Temple's inequality for a linear-plus-quadratic potential on the line

(a) A particle on the line has H = −d²/dx² + V with V = x² − |x|/4 (ħ²/2m = 1). E₀ is its lowest energy among odd states. Enclose E₀ from the mean and variance of H in simple states, with a proved bound on the next level.
(b) As in (a), with V = 2x² − |x|/4.

Bounds are rounded outwards (lower ones down, upper ones up), ρ is rounded down, and energy variances are rounded up. Gaps and percentages come from the rounded numbers as printed.

(a) Writing ψ = xf(|x|) makes f a radial function in 3 dimensions, with ∇²f = f″ + 2f′/x and weight x². Below, x stands for |x|.

Let E₁ be the next level in this sector. The harmonic potential V₀ = 121x²/144 has levels eₙ = (11/12)(4n + 3). Since
  V − V₀ + 1/8 = 23x²/144 − x/4 + 1/8 = (1/8)(x − 1)² + 5x²/144 ≥ 0
min–max gives E₁ ≥ 77/12 − 1/8 = 151/24.

If E₁ ≥ ρ, then (H − E₀)(H − ρ) ≥ 0, so a state of mean energy η < ρ and variance σ² gives Temple's bounds η − σ²/(ρ − η) ≤ E₀ ≤ η. Take ρ = 25/4.

For f = φ = e^(−5x/4), (H + 25/16)f = (x² − x/4 + 5/(2x))φ. Averaging over the normalized φ², ⟨xⁿ⁺¹⟩/⟨xⁿ⟩ = 2(n + 3)/5, so ⟨1/x²⟩ = 25/8, ⟨1/x⟩ = 5/4, ⟨x⟩ = 6/5, ⟨x²⟩ = 48/25, ⟨x³⟩ = 96/25 and ⟨x⁴⟩ = 1152/125. Then
  (f, (H + 25/16)f) = ⟨x² − x/4 + 5/(2x)⟩ = 48/25 − 3/10 + 25/8 = 949/200
  ‖(H + 25/16)f‖² = ⟨x⁴ − x³/2 + x²/16 + 5x − 5/4 + 25/(4x²)⟩ = 1152/125 − 48/25 + 3/25 + 6 − 5/4 + 625/32 = 126789/4000
so η = −25/16 + 949/200 = 1273/400 and σ² = 126789/4000 − (949/200)² < 9.19. Thus E₀ ≥ 1273/400 − 9.19/(25/4 − 1273/400) > 0.18.

For f = (1 + 2x)φ with φ = e^(−2x), (H − 3)f = (2x³ + x²/2 − 57x/4 + 9)φ. Averaging over the normalized φ², ⟨xⁿ⁺¹⟩/⟨xⁿ⟩ = (n + 3)/4, so ⟨x⟩ = 3/4, ⟨x²⟩ = 3/4, ⟨x³⟩ = 15/16, ⟨x⁴⟩ = 45/32, ⟨x⁵⟩ = 315/128 and ⟨x⁶⟩ = 315/64. Then
  ‖f‖² = ⟨4x² + 4x + 1⟩ = 3 + 3 + 1 = 7
  (f, (H − 3)f) = ⟨4x⁴ + 3x³ − 28x² + 15x/4 + 9⟩ = 45/8 + 45/16 − 21 + 45/16 + 9 = −3/4
  ‖(H − 3)f‖² = ⟨4x⁶ + 2x⁵ − 227x⁴/4 + 87x³/4 + 3393x²/16 − 513x/2 + 81⟩ = 315/16 + 315/64 − 10215/128 + 1305/64 + 10179/64 − 1539/8 + 81 = 1647/128
so η = 3 + (−3/4)/7 = 81/28 and σ² = (1647/128)/7 − (3/28)² < 1.83. Thus E₀ ≥ 81/28 − 1.83/(25/4 − 81/28) = 77241/32900 > 2.34.

So 2.34 ≤ E₀ ≤ 2.90, a gap of 21% of the height above the bottom of the well (2.73). Numerically (uncertified) E₀ ≈ 2.714. On the same scale the lower bounds 0.18 and 2.34 miss it by 93% and 14%, and the upper bounds 3.19 and 2.90 by 17% and 6.8%. By Eckart's inequality the last state has a squared overlap of at least (ρ − η)/(ρ − E₀) ≥ (47/14)/(25/4 − 2.34) ≥ 0.85 with the true one.

(b) The harmonic potential V₀ = 16x²/9 has levels eₙ = (4/3)(4n + 3). Since
  V − V₀ + 1/8 = 2x²/9 − x/4 + 1/8 = (1/8)(x − 1)² + 7x²/72 ≥ 0
min–max gives E₁ ≥ 28/3 − 1/8 = 221/24.

Take ρ = 46/5.

For f = φ = e^(−3x/2), (H + 9/4)f = (2x² − x/4 + 3/x)φ. Averaging over the normalized φ², ⟨xⁿ⁺¹⟩/⟨xⁿ⟩ = (n + 3)/3, so ⟨1/x²⟩ = 9/2, ⟨1/x⟩ = 3/2, ⟨x⟩ = 1, ⟨x²⟩ = 4/3, ⟨x³⟩ = 20/9 and ⟨x⁴⟩ = 40/9. Then
  (f, (H + 9/4)f) = ⟨2x² − x/4 + 3/x⟩ = 8/3 − 1/4 + 9/2 = 83/12
  ‖(H + 9/4)f‖² = ⟨4x⁴ − x³ + x²/16 + 12x − 3/2 + 9/x²⟩ = 160/9 − 20/9 + 1/12 + 12 − 3/2 + 81/2 = 2399/36
so η = −9/4 + 83/12 = 14/3 and σ² = 2399/36 − (83/12)² = 2707/144. Thus E₀ ≥ 14/3 − (2707/144)/(46/5 − 14/3) = 1697/3264 > 0.519.

For f = (1 + 2x)φ with φ = e^(−2x), (H − 4)f = (4x³ + 3x²/2 − 65x/4 + 8)φ. Averaging over the normalized φ², ⟨xⁿ⁺¹⟩/⟨xⁿ⟩ = (n + 3)/4, so ⟨x⟩ = 3/4, ⟨x²⟩ = 3/4, ⟨x³⟩ = 15/16, ⟨x⁴⟩ = 45/32, ⟨x⁵⟩ = 315/128 and ⟨x⁶⟩ = 315/64. Then
  ‖f‖² = ⟨4x² + 4x + 1⟩ = 3 + 3 + 1 = 7
  (f, (H − 4)f) = ⟨8x⁴ + 7x³ − 31x² − x/4 + 8⟩ = 45/4 + 105/16 − 93/4 − 3/16 + 8 = 19/8
  ‖(H − 4)f‖² = ⟨16x⁶ + 12x⁵ − 511x⁴/4 + 61x³/4 + 4609x²/16 − 260x + 64⟩ = 315/4 + 945/32 − 22995/128 + 915/64 + 13827/64 − 195 + 64 = 3581/128
so η = 4 + (19/8)/7 = 243/56 and σ² = (3581/128)/7 − (19/56)² < 3.89. Thus E₀ ≥ 243/56 − 3.89/(46/5 − 243/56) > 3.538.

For f = (1 + 3x + 6x²)φ with φ = e^(−3x), (H − 4)f = (12x⁴ + 9x³/2 − 307x²/4 + 275x/4 − 13)φ. Averaging over the normalized φ², ⟨xⁿ⁺¹⟩/⟨xⁿ⟩ = (n + 3)/6, so ⟨x⟩ = 1/2, ⟨x²⟩ = 1/3, ⟨x³⟩ = 5/18, ⟨x⁴⟩ = 5/18, ⟨x⁵⟩ = 35/108, ⟨x⁶⟩ = 35/81, ⟨x⁷⟩ = 35/54 and ⟨x⁸⟩ = 175/162. Then
  ‖f‖² = ⟨36x⁴ + 36x³ + 21x² + 6x + 1⟩ = 10 + 10 + 7 + 3 + 1 = 31
  (f, (H − 4)f) = ⟨72x⁶ + 63x⁵ − 435x⁴ + 747x³/4 + 103x²/2 + 119x/4 − 13⟩ = 280/9 + 245/12 − 725/6 + 415/8 + 103/6 + 119/8 − 13 = 29/18
  ‖(H − 4)f‖² = ⟨144x⁸ + 108x⁷ − 7287x⁶/4 + 3837x⁵/4 + 99157x⁴/16 − 85361x³/8 + 107553x²/16 − 3575x/2 + 169⟩ = 1400/9 + 70 − 85015/108 + 44765/144 + 495785/288 − 426805/144 + 35851/16 − 3575/4 + 169 = 19645/864
so η = 4 + (29/18)/31 = 2261/558 and σ² = (19645/864)/31 − (29/558)² < 0.731. Thus E₀ ≥ 2261/558 − 0.731/(46/5 − 2261/558) > 3.909.

So 3.909 ≤ E₀ ≤ 4.052, a gap of 3.6% of the height above the bottom of the well (4.01). Numerically (uncertified) E₀ ≈ 4.0037. On the same scale the lower bounds 0.519, 3.538 and 3.909 miss it by 87%, 12% and 2.4%, and the upper bounds 4.667, 4.340 and 4.052 by 17%, 8.4% and 1.2%. By Eckart's inequality the last state has a squared overlap of at least (ρ − η)/(ρ − E₀) ≥ (14363/2790)/(46/5 − 3.909) ≥ 0.972 with the true one.